Confining the equilibrium size of ¹Πu in two electrons on three charges 3/4 (line)

Two electrons move in the continuum around fixed point charges: X(1), X(2) and X(3) lie on a line in that order, with spacing R. In atomic units Ĥ = h₁ + h₂ + 1/r₁₂ + C/R, with h = −∇²/2 − (3/4)/r_X(1) − (3/4)/r_X(2) − (3/4)/r_X(3). Here C/R is the centres' exact repulsion, so C is 2·(9/16)/1 + (9/16)/2 = 1.40625. The point group is D∞h, of whose rotations about the z axis only multiples of 45° are used to sort the states. E(R) is the lowest level in ¹Πu (transforming like x) or ¹Φu. Where is its minimum, with the shape held fixed?

Bounds are rounded outwards (lower ones down, upper ones up), C is rounded down in the bound for small R, and each chord's constant term comes from its rounded slope. Gaps and the percentage come from the printed numbers, and the gaps are rounded up.

At each size, h is replaced by certified lower bounds on its levels, and 1/r₁₂ by the smaller (Q r₁₂ Q)⁻¹ on a set Q of orbital pairs. That is Bazley's lower bound on E, and it also gives a ρ below the next level. A normalized ψ of K correlated Gaussians gives the upper bound λ, with residual r = (Ĥ − λ)ψ. For a shift c that makes Ĥ + c positive, (Ĥ − E)(Ĥ − ρ)/(Ĥ + c) ≥ 0. This weighted form of Temple's inequality puts E within the gap μ(ρ + c)/(ρ − λ) of λ, for a certified μ ≥ ⟨r|(Ĥ + c)⁻¹|r⟩, rounded up far enough to cover the rounding of λ. An uncertified scan with a small basis locates the well and guides the choice of sizes. At R = 2.5, where ρ = −0.450 and c = 2.128:

K | λ | weighted gap
8 | −0.4760 | 0.00653·1.678/0.0260 ≤ 0.4215
16 | −0.4786 | 0.00121·1.678/0.0286 ≤ 0.0710
32 | −0.4791 | 0.000185·1.678/0.0291 ≤ 0.0107
64 | −0.47919 | 2.52×10⁻⁵·1.678/0.02919 ≤ 0.00145
128 | −0.479205 | 4.74×10⁻⁶·1.678/0.029205 ≤ 0.000273
256 | −0.4792067 | 1.19×10⁻⁶·1.678/0.0292067 ≤ 0.0000684

The well's lowest upper bound is U = −0.4792067, at R = 2.5. Other sizes, each with its own c, can do with fewer Gaussians where they lie well above that:

R | Bazley | ρ | K | λ | weighted gap | best lower bound L | seconds
0.6 | 0.3717 | 0.429 | 8 | 0.3780 | 0.00774·3.986/0.0510 ≤ 0.6050 | 0.3717 | 15
1.3 | −0.3719 | −0.321 | 8 | −0.3657 | 0.00494·2.618/0.0447 ≤ 0.2894 | −0.3719 | 16
2.05 | −0.4744 | −0.437 | 128 | −0.471813 | 6.10×10⁻⁶·1.828/0.034813 ≤ 0.000321 | −0.472134 | 38
2.35 | −0.4809 | −0.447 | 256 | −0.4785905 | 1.65×10⁻⁶·1.725/0.0315905 ≤ 0.0000901 | −0.4786806 | 85
2.43 | −0.4813 | −0.449 | 256 | −0.4790931 | 1.75×10⁻⁶·1.703/0.0300931 ≤ 0.0000991 | −0.4791922 | 100
2.5 | −0.4814 | −0.450 | 256 | −0.4792067 | 1.19×10⁻⁶·1.678/0.0292067 ≤ 0.0000684 | −0.4792751 | 110
2.56 | −0.4812 | −0.451 | 256 | −0.4790940 | 1.35×10⁻⁶·1.67/0.0280940 ≤ 0.0000803 | −0.4791743 | 100
2.66 | −0.4806 | −0.452 | 256 | −0.478537 | 3.02×10⁻⁶·1.63/0.026537 ≤ 0.000186 | −0.478723 | 80
3 | −0.4761 | −0.444 | 128 | −0.474175 | 5.75×10⁻⁶·1.578/0.030175 ≤ 0.000301 | −0.474476 | 43
4.2 | −0.4498 | −0.437 | 16 | −0.4474 | 0.00156·1.479/0.0104 ≤ 0.2219 | −0.4498 | 16
8 | −0.4165 | −0.418 | 32 | −0.395 | no bound | −0.4165 | 13
17 | −0.4079 | −0.409 | 32 | −0.372 | no bound | −0.4079 | 21

Scaling lengths by R turns R²Ĥ into a kinetic energy plus R times a fixed potential, so R²E is concave and lies above its chords. Between sizes a and b, R²(E − U) is therefore at least its own chord less |U|(R − a)(b − R). Give each size with L > U the reach w = R√((L − U)/|U|), rounded down. By Cauchy–Schwarz, E stays above U between two sizes whose reaches add up to more than the step between them:

R | L − U | w | w + next w, against the step
0.6 | 0.8509067 | 0.799 | 1.414 > 0.7
1.3 | 0.1073067 | 0.615 | 0.864 > 0.75
2.05 | 0.0070727 | 0.249 | 0.3268 > 0.3
2.35 | 0.0005261 | 0.0778 | 0.0911 > 0.08
2.43 | 0.0000145 | 0.0133 | —
2.5 | −0.0000684 | no reach | —
2.56 | 0.0000324 | 0.021 | 0.1055 > 0.1
2.66 | 0.0004837 | 0.0845 | 0.3825 > 0.34
3 | 0.0047307 | 0.298 | 1.338 > 1.2
4.2 | 0.0294067 | 1.04 | 3.93 > 3.8
8 | 0.0627067 | 2.89 | 9.44 > 9
17 | 0.0713067 | 6.55 | —

For small R, uniting the centres and dropping the electrons' repulsion (1s², charge 9/4) gives E ≥ −5.0625 + 1.4062/R, which is at least −0.38 up to R = 0.3. Its reach there is 0.136, and 0.935 > 0.3 joins it to R = 0.6. Over R ≤ 17, then, E is lowest between R = 2.43 and 2.56 (±2.6%), which proves a local minimum. The chords there, rounded down to R²E ≥ 2.9290791 − 2.3698194R and 3.0398356 − 2.4141220R, keep E above −0.479336 and −0.479302, so that minimum is in [−0.479336, −0.4792067]. Reaching R = 17 from there costs at least 0.0713067. The minimum is at least 0.083164 above separated centres with one 1s electron on a charge 3/4 and one 1s electron on another charge 3/4 (−9/32 − 9/32 = −0.5625). Bazley's bounds alone first exceed U at R = 2.05 and 3, going outwards.